A ladder of bounds on the lowest ¹Ag, ³B₃u and ³B₂u levels of two electrons on four charges 2/3 (60° rhombus, R = 2.5 bohr)

Two electrons move in the continuum around fixed point charges: X(1), X(2), X(3) and X(4) go round a rhombus of side R, whose angle at X(1) is 60°, where R = 2.5. In atomic units Ĥ = h₁ + h₂ + 1/r₁₂, with h = −∇²/2 − (2/3)/r_X(1) − (2/3)/r_X(2) − (2/3)/r_X(3) − (2/3)/r_X(4). Energies omit the Coulomb energy among the centres, 5·(4/9)/2.5 + (4/9)/4.33 ≈ 0.992. The point group is D2h, with X(1) at (2.17, 0, 0), X(2) at (0, 1.25, 0), X(3) at (−2.17, 0, 0) and X(4) at (0, −1.25, 0). In each of the sectors ¹Ag (totally symmetric), ³B₃u (transforming like x) and ³B₂u (transforming like y), the levels are E₀ ≤ E₁ ≤ …, with each multiplet counted once. Enclose E₀.

Bounds are rounded outwards (lower ones and ρ down, upper ones up). Percentage gaps come from the printed numbers.

The simplest bound unites the centres. With the hydrogen-like g_A = −∇²/2 − (8/3)/r_A, h = (1/4)g_X(1) + (1/4)g_X(2) + (1/4)g_X(3) + (1/4)g_X(4), so dropping the repulsion and filling each g's shells gives at least −64/9 for singlets (1s²) and −40/9 for triplets (1s 2s). The states of h below −0.193 are counted by the eigenvalues above 1 of its Birman–Schwinger kernel. Expanding that in 1540 Sturmians, with a bound on the rest, shows that eigenvalue number 29 is at most 0.963, so there are only 28: 7×ag + 5×b₃u + 5×b₂u + 4×b₁u + 2×b₁g + 2×b₂g + 2×b₃g + au. Gaussian orbitals |i⟩ approximate those, and b₁u + 3×ag + b₁g + b₂g + 2×b₃u + b₃g + b₂u more allow for correlation. Bounds on their residuals prove h ≥ Σ eᵢ|i⟩⟨i| − 0.193(1 − P), where P projects on all 38. These are the main ones used below, with their radius about the centre of charge, their mean inverse distance from each kind of centre (which shows where they sit) and their e:

orbital | √⟨r²⟩ | ⟨1/r_X(1)⟩ | ⟨1/r_X(2)⟩ | e
1ag | 1.92 | 0.47 | 0.63 | −1.1146
1b₃u | 2.72 | 0.57 | 0.40 | −0.7972
1b₂u | 2.57 | 0.35 | 0.59 | −0.7268
2ag | 3.5 | 0.44 | 0.39 | −0.5367
3ag | 4.4 | 0.29 | 0.29 | −0.4415
2b₃u | 5.9 | 0.24 | 0.21 | −0.3494
2b₂u | 5.8 | 0.20 | 0.27 | −0.3445
3b₃u | 6.5 | 0.20 | 0.19 | −0.2384
3b₂u | 6.8 | 0.18 | 0.18 | −0.2329
4b₃u | 7.3 | 0.16 | 0.16 | −0.2195
4b₂u | 7.5 | 0.15 | 0.16 | −0.2126

¹Ag has 10·11/2 (ag⊗ag) + 7·8/2 (b₃u⊗b₃u) + 6·7/2 (b₂u⊗b₂u) + 5·6/2 (b₁u⊗b₁u) + 3·4/2 (b₁g⊗b₁g) + 3·4/2 (b₂g⊗b₂g) + 3·4/2 (b₃g⊗b₃g) + 1·2/2 (au⊗au) = 138 configurations. ³B₃u has 10·7 (ag⊗b₃u) + 6·3 (b₂u⊗b₁g) + 5·3 (b₁u⊗b₂g) + 3·1 (b₃g⊗au) = 106 configurations. ³B₂u has 10·6 (ag⊗b₂u) + 7·3 (b₃u⊗b₁g) + 5·3 (b₁u⊗b₃g) + 3·1 (b₂g⊗au) = 99 configurations. Without repulsion a configuration has its bare energy, the sum of its e. A state with an electron outside P is only known to lie above −1.1146 − 0.193 = −1.3076, a ceiling on every bound from these orbitals. Bazley's projection restores part of the repulsion: by Cauchy–Schwarz, 1/r₁₂ is at least the operator that is (Q r₁₂ Q)⁻¹ on a set Q of configurations and 0 elsewhere, so that replacement lowers every level.

Alone in Q, a configuration is lifted by 1/⟨r₁₂⟩, which is less than its true ⟨1/r₁₂⟩, while the others stay at their bare energies. The lowest few are:

sector | configuration | bare | ⟨r₁₂⟩ | bare + 1/⟨r₁₂⟩ | ⟨1/r₁₂⟩
¹Ag | (1ag)² | −1.1146 − 1.1146 = −2.2292 | 2.483 | −1.83 | 0.520
¹Ag | 1ag 2ag | −1.1146 − 0.5367 = −1.6513 | 3.617 | −1.37 | 0.398
¹Ag | (1b₃u)² | −0.7972 − 0.7972 = −1.5944 | 3.445 | −1.30 | 0.417
¹Ag | 1ag 3ag | −1.1146 − 0.4415 = −1.5561 | 4.458 | −1.33 | 0.296
³B₃u | 1ag 1b₃u | −1.1146 − 0.7972 = −1.9118 | 3.559 | −1.63 | 0.321
³B₃u | 1ag 2b₃u | −1.1146 − 0.3494 = −1.4640 | 5.850 | −1.29 | 0.203
³B₃u | 1ag 3b₃u | −1.1146 − 0.2384 = −1.3530 | 6.320 | −1.19 | 0.186
³B₃u | 1ag 4b₃u | −1.1146 − 0.2195 = −1.3341 | 7.108 | −1.19 | 0.161
³B₂u | 1ag 1b₂u | −1.1146 − 0.7268 = −1.8414 | 3.378 | −1.55 | 0.340
³B₂u | 1ag 2b₂u | −1.1146 − 0.3445 = −1.4591 | 5.732 | −1.28 | 0.210
³B₂u | 1ag 3b₂u | −1.1146 − 0.2329 = −1.3475 | 6.618 | −1.20 | 0.176
³B₂u | 1ag 4b₂u | −1.1146 − 0.2126 = −1.3272 | 7.352 | −1.19 | 0.155

With Q made of all configurations of the lowest orbitals (27 s in all), each sector's first two levels are bounded as follows:

orbitals | size of Q in ¹Ag | E₀ ≥ | E₁ ≥ | size of Q in ³B₃u | E₀ ≥ | E₁ ≥ | size of Q in ³B₂u | E₀ ≥ | E₁ ≥
1 | 1 | −1.8265 | −1.6513 | 0 | −1.9118 | −1.4640 | 0 | −1.8414 | −1.4591
2 | 2 | −1.8214 | −1.6513 | 1 | −1.6309 | −1.4640 | 0 | −1.8414 | −1.4591
3 | 3 | −1.8163 | −1.6513 | 1 | −1.6309 | −1.4640 | 1 | −1.5454 | −1.4591
4 | 4 | −1.8144 | −1.6513 | 1 | −1.6309 | −1.4640 | 1 | −1.5454 | −1.4591
6 | 9 | −1.8069 | −1.4677 | 3 | −1.6234 | −1.4640 | 3 | −1.5405 | −1.4591
9 | 15 | −1.8067 | −1.3837 | 6 | −1.6221 | −1.4640 | 5 | −1.5388 | −1.4591
13 | 22 | −1.8048 | −1.3837 | 12 | −1.6199 | −1.3530 | 12 | −1.5365 | −1.3475
28 | 78 | −1.8026 | −1.3742 | 55 | −1.6183 | ceiling | 55 | −1.5343 | ceiling
33 | 106 | −1.7953 | −1.3699 | 77 | −1.6160 | ceiling | 73 | −1.5310 | ceiling
38 | 138 | −1.7924 | −1.3662 | 106 | −1.6127 | ceiling | 99 | −1.5277 | ceiling

For a normalized ψ of K symmetrized correlated Gaussians, λ = ⟨Ĥ⟩ is an upper bound and r = (Ĥ − λ)ψ is the residual. If λ < ρ ≤ E₁, then (Ĥ − E₀)(Ĥ − ρ) ≥ 0, which gives Temple's E₀ ≥ λ − ‖r‖²/(ρ − λ). Even with half its kinetic energy, h is certified to stay above −1.38. So with T the electrons' kinetic energy and any s > 0, Ĥ + c ≥ (T + s)/2 for c = 2.76 + s/2. Dividing the product by Ĥ + c discounts the residual's short wavelengths, and gives the weighted bound E₀ ≥ λ − μ(ρ + c)/(ρ − λ) for a certified μ ≥ 2⟨r|(T + s)⁻¹|r⟩. Both norms are rounded up far enough to cover the rounding of λ.

¹Ag has ρ = −1.367, s = 0.5 and c = 3.01:

K | λ | ‖r‖² | μ | Temple's bound | weighted bound | seconds
2 | −1.747 | 0.251 | 0.0773 | −2.408 | −2.082 | 0.2
4 | −1.771 | 0.195 | 0.0274 | −2.254 | −1.883 | 0.4
8 | −1.7803 | 0.103 | 0.00746 | −2.030 | −1.8100 | 0.9
16 | −1.78291 | 0.0589 | 0.00174 | −1.925 | −1.78979 | 2.1
32 | −1.783497 | 0.0287 | 0.000251 | −1.8525 | −1.784488 | 4.6
64 | −1.783580 | 0.0105 | 3.00×10⁻⁵ | −1.8088 | −1.783699 | 14
128 | −1.7835900 | 0.00476 | 5.06×10⁻⁶ | −1.7951 | −1.7836100 | 37

In the last row ρ − λ = 0.4165900, so the weighted bound subtracts 5.06×10⁻⁶·1.643/0.4165900 ≤ 0.0000200.

³B₃u has ρ = −1.308, s = 0.5 and c = 3.01:

K | λ | ‖r‖² | μ | Temple's bound | weighted bound | seconds
2 | −1.583 | 0.203 | 0.0520 | −2.322 | −1.905 | 0.1
4 | −1.6030 | 0.140 | 0.0163 | −2.078 | −1.6971 | 0.3
8 | −1.6078 | 0.0806 | 0.00600 | −1.877 | −1.6419 | 0.5
16 | −1.60995 | 0.0476 | 0.00129 | −1.768 | −1.61723 | 1.4
32 | −1.610414 | 0.0229 | 0.000165 | −1.6862 | −1.611343 | 3.7
64 | −1.610470 | 0.00925 | 2.12×10⁻⁵ | −1.6411 | −1.610590 | 14
128 | −1.6104780 | 0.00371 | 2.09×10⁻⁶ | −1.6228 | −1.6104898 | 47

In the last row ρ − λ = 0.3024780, so the weighted bound subtracts 2.09×10⁻⁶·1.702/0.3024780 ≤ 0.0000118.

³B₂u has ρ = −1.308, s = 0.5 and c = 3.01:

K | λ | ‖r‖² | μ | Temple's bound | weighted bound | seconds
2 | −1.502 | 0.181 | 0.0414 | −2.435 | −1.866 | 0.1
4 | −1.515 | 0.128 | 0.0185 | −2.134 | −1.668 | 0.3
8 | −1.5205 | 0.0937 | 0.00791 | −1.962 | −1.5839 | 0.7
16 | −1.5234 | 0.0540 | 0.00158 | −1.775 | −1.5359 | 1.8
32 | −1.52404 | 0.0254 | 0.000259 | −1.642 | −1.52609 | 4.2
64 | −1.524135 | 0.00993 | 3.43×10⁻⁵ | −1.5701 | −1.524406 | 12
128 | −1.5241457 | 0.00433 | 4.32×10⁻⁶ | −1.5442 | −1.5241798 | 45

In the last row ρ − λ = 0.2161457, so the weighted bound subtracts 4.32×10⁻⁶·1.702/0.2161457 ≤ 0.0000341.

Here are the lower bounds together. In brackets is each one's gap to the best upper bound, relative to the ionization energy (the ion's ground energy, from a separate trial function, less this level's upper bound: −1.114 + 1.783 = 0.669 for ¹Ag, −1.114 + 1.610 = 0.496 for ³B₃u, −1.114 + 1.524 = 0.410 for ³B₂u).

method | ¹Ag | ³B₃u | ³B₂u
united centres | −7.112 (796%) | −4.445 (571%) | −4.445 (712%)
bare | −2.2292 (67%) | −1.9118 (61%) | −1.8414 (77%)
Bazley, one configuration | −1.8265 (6.4%) | −1.6309 (4.1%) | −1.5454 (5.2%)
Bazley, 38 orbitals | −1.7924 (1.3%) | −1.6127 (0.45%) | −1.5277 (0.87%)
Temple | −1.7951 (1.7%) | −1.6228 (2.5%) | −1.5442 (4.9%)
weighted | −1.7836100 (0.0030%) | −1.6104898 (0.0024%) | −1.5241798 (0.0083%)
E₀ ∈ | [−1.7836100, −1.7835900] | [−1.6104898, −1.6104780] | [−1.5241798, −1.5241457]

³B₃u − ¹Ag is in [0.1731002, 0.1731320], and the first row whose bound on ³B₃u proves that order is "Bazley, one configuration". ³B₂u − ¹Ag is in [0.2594102, 0.2594643], and the first row whose bound on ³B₂u proves that order is "Bazley, one configuration". Adding at most 0.992 for the centres puts ¹Ag below −0.791, at least 0.346 below separated centres with one 1s electron on a charge 2/3 and one 1s electron on another charge 2/3 (−2/9 − 2/9 = −4/9), which is not the only way to break up. Adding at most 0.992 for the centres puts ³B₃u below −0.618, at least 0.173 below separated centres with one 1s electron on a charge 2/3 and one 1s electron on another charge 2/3. The lowest triplet is ³B₃u, as the same methods give ³B₂u ≥ −1.5241798, ³B₁u ≥ −1.4100, ³Ag ≥ −1.3830 and at least −1.3076 in every other sector. The last trial functions have these means, which are not bounds (Σ runs over the electrons, and equivalent centres are averaged):

state | kinetic energy | r₁₂ | 1/r₁₂ | Σ1/r_X(1) | Σ1/r_X(2)
¹Ag | 0.605 | 3.16 | 0.384 | 0.936 | 1.143
³B₃u | 0.749 | 4.00 | 0.282 | 1.023 | 0.958
³B₂u | 0.740 | 3.87 | 0.295 | 0.789 | 1.130